A strict-correlation bound on the ground state of four electrons hopping on 9 sites of a simple cubic lattice

A finite lattice model has four spin-½ electrons, at most two per site. The sites are A (0,0,0), B (0,0,1), C (1,0,1), D (2,0,1), E (0,1,1), F (1,1,1), G (2,1,1), H (1,0,2), J (2,1,2). The Coulomb pair energy 120/r is rounded to w = 120, 85, 69, 60, 54, 49, 40 at squared distances r² = 1, 2, 3, 4, 5, 6, 9. A pair on one site has w = 360. With n_i counting the particles on site i, the Hamiltonian is Ĥ = T + W, where W is the total repulsion and T hops with amplitude −t = −50 along the bonds AB, BC, BE, CD, CF, CH, DG, EF, FG, GJ. E₀ is its lowest eigenvalue.

Bounds are rounded outwards (lower ones down, upper ones up). Gaps come from the printed numbers.

The pair energies are
    A   B   C   D   E   F   G   H   J
A 360 120  85  54  85  69  49  54  40
B     360 120  60 120  85  54  85  49
C         360 120  85 120  85 120  69
D             360  54  85 120  85  85
E                 360 120  60  69  54
F                     360 120  85  85
G                         360  69 120
H                             360  85
J                                 360

Upper bounds. Without hopping, the best configuration (list of occupied sites) is ADEJ, with repulsion 54 + 85 + 40 + 54 + 85 + 54 = 372, so E₀ ≤ 372. A trial vector from diagonalizing 1296 states of least |S_z| gives E₀ ≤ 142.85, with ⟨n⟩ = A 0.68, B 0.48, C 0.37, D 0.43, E 0.46, F 0.30, G 0.50, H 0.16, J 0.62. Gaps are relative to the 229.15 that hopping gains.

Lower bounds. For any potential u, Ĥ = (T + Σ u_i n_i) + (W − Σ u_i n_i). The first part describes free fermions, and is at least the sum of its lowest filled levels, which are rounded down here. The second is classical, and is at least its minimum over the 414 configurations.
1. Take u = 0. The filled levels sum to −2·130.86 − 2·72.43 = −406.58. The classical minimum is 372, at ADEJ. So E₀ ≥ −34.58 (gap 77%).
2. Take the mean field of the trial occupations, Σ_{j≠i} w_ij ⟨n_j⟩ + 180⟨n_i⟩, rounded and shifted: u = (20, 58, 81, 32, 31, 72, 49, 0, 16). The filled levels sum to −2·77.81 − 2·34.51 = −224.64. The classical minimum is 449 − 181 = 268, at ACEG. So E₀ ≥ 43.36 (gap 43%).
3. Maximize over u, which is Kohn–Sham theory with the strictly correlated functional, and round: u = (0, 58, 65, 26, 14, 44, 54, 2, 4). The filled levels sum to −2·88.88 − 2·42.11 = −261.98. The classical minimum is 432 − 116 = 316, at ABGJ (tied with ACEG, AEGH, BCGJ and BDEG). So E₀ ≥ 54.02 (gap 39%).

Before u is rounded, mixtures of the free ground states and of the classical minima share one density, A 0.52, B 0.56, C 0.39, D 0.41, E 0.47, F 0.38, G 0.62, H 0.12, J 0.53 (uncertified). The determinant of the filled levels is itself a trial state, with energy at most 219.1. The gap of 88.83 has two sources: the trial vector lies 36.82 above step 3's sum of levels and 52.01 above its classical minimum. Eight of the vector's likeliest configurations are
configuration | repulsion W | Σu | W − Σu above its minimum | probability
ADEJ | 54 + 85 + 40 + 54 + 85 + 54 = 372 | 44 | 12 | 0.052
ACEJ | 85 + 85 + 40 + 85 + 69 + 54 = 418 | 83 | 19 | 0.039
ADEG | 54 + 85 + 49 + 54 + 120 + 60 = 422 | 94 | 12 | 0.033
ACEG | 85 + 85 + 49 + 85 + 85 + 60 = 449 | 133 | 0 | 0.033
BDEJ | 60 + 120 + 49 + 54 + 85 + 54 = 422 | 102 | 4 | 0.031
ABDJ | 120 + 54 + 40 + 60 + 49 + 85 = 408 | 88 | 4 | 0.031
ADFJ | 54 + 69 + 40 + 85 + 85 + 85 = 418 | 74 | 28 | 0.027
AEGJ | 85 + 49 + 40 + 60 + 54 + 120 = 408 | 72 | 20 | 0.026

Changing the hopping, with u optimized anew and each gap relative to that hopping's gain:
t | E₀ ≥, with u = 0 | E₀ ≥, best u | E₀ ≤ | gap
2 | 355.7 | 370.25 | 371.45 | 218%
8 | 306.9 | 349.99 | 363.23 | 151%
20 | 209.3 | 279.52 | 320.79 | 81%
50 | −34.6 | 54.02 | 142.85 | 39%
80 | −278.5 | −182.33 | −71.42 | 25%
200 | −1254.3 | −1147.66 | −1007.81 | 10%